Certified correlations of a spin-(½, 3/2) Heisenberg strip with two sites, one triangle and two squares per cell

Each cell n ∈ ℤ has spins aₙ and bₙ of lengths ½ and 3/2 (ħ = 1), and

H = Σₙ [aₙ·aₙ₊₁ − aₙ·bₙ₊₁ − bₙ·aₙ₊₂ + aₙ·aₙ₊₂].

Bound the mean of O = bₙ·bₙ₊₂, averaged over n, in every ground state, and then other correlations.

Bounds, including those on probabilities, are rounded outwards (lower ones down, upper ones up). Widths and probabilities come from the printed bounds.

The spectrum of O runs from −3.75 to 2.25. A matrix-product state of bond dimension χ = 48 has energy at most U = −1.8023 per cell. A ground state of H is a trial state for H + tΣₙO, so if that operator's energy is at least L(t), then t⟨O⟩ ≥ L(t) − U.

For t = 0.5, that operator is the sum of the translates of

K = 0.66 a₁·a₂ + 0.34 a₂·a₃ − 0.36 a₁·b₂ − 0.64 a₂·b₃ − b₁·a₃ + a₁·a₃ + 0.5 b₁·b₃.

The lowest sectors of K begin at −3.080 for total spin 0, −3.482 for 1 and −3.481 for 2. So ⟨O⟩ ≥ (−3.482 + 1.8023)/0.5 ≥ −3.360.

Averaged over translations, any state's density matrix on the consecutive sites a₁, b₁, a₂, b₂, a₃, b₃, a₄, b₄ (written a₁…b₄) has equal marginals on its first and last six spins. Minimizing the energy over all such matrices, at round values of t picked with hindsight from the optimization below, gives:

t | L(t) | ⟨O⟩
−0.2 | −1.7509 | ≤ −0.257
−0.1 | −1.7185 | ≤ −0.838
−0.05 | −1.7809 | ≤ −0.428
0.1 | −2.0744 | ≥ −2.721
0.2 | −2.3333 | ≥ −2.655
0.5 | −3.284 | ≥ −2.964

With t optimized for each side, and shown rounded, the interval closes as follows. Each row rests on separate certificates, which are not printed. Widths are fractions of the operator's spectral range.

best cluster tried of each length, by L(0) | L(0) | best t (lower, upper) | ⟨O⟩ | width | time
a₁…b₃ | −1.912 | 0.2495, −0.0995 | −3.011 to −0.426 | 43% | 0.2 s
a₁…a₄ | −1.883 | 0.229, −0.1055 | −2.874 to −0.723 | 36% | 0.4 s
a₁…b₄ | −1.863 | 0.162, −0.1136 | −2.642 to −0.850 | 30% | 4 s

Without any U, a₁…b₄ allows −3.75 to 2.25; with U = −1.74999 (χ = 1), −2.904 to −0.419; with U = −1.782 (χ = 2), −2.756 to −0.678; with U = −1.7936 (χ = 4), −2.694 to −0.775.

The same method bounds other means. The last two columns, from the density matrix that gives L(0) and from the trial state, are uncertified.

operator | spectral range | proved on a₁…b₄ | width | at L(0) | trial state
aₙ·aₙ₊₁ | 1 | −0.224 to −0.068 | 16% | −0.146 | −0.160
aₙ·bₙ₊₁ | 2 | 0.622 to 0.75 | 6.4% | 0.729 | 0.737
aₙ·aₙ₊₂ | 1 | −0.410 to −0.116 | 29% | −0.257 | −0.169
aₙ·bₙ | 2 | −0.730 to −0.229 | 25% | −0.483 | −0.419
bₙ·bₙ₊₁ | 6 | −1.750 to −0.584 | 19% | −1.255 | −1.240
bₙ·bₙ₊₂ | 6 | −2.642 to −0.850 | 30% | −1.818 | −1.291
aₙ·bₙ₊₂ | 2 | −0.725 to 0.144 | 43% | −0.308 | −0.378
aₙ·aₙ₊₃ | 1 | 0.164 to 0.25 | 8.6% | 0.239 | 0.241
bₙ·bₙ₊₃ | 6 | 1.564 to 2.25 | 11% | 2.173 | 2.222

These averages over n have consequences. The spins aₙ and bₙ₊₁ add up to 1 with mean probability 0.0 to 6.4%. The sign of ⟨aₙ·bₙ₊₂⟩ stays open.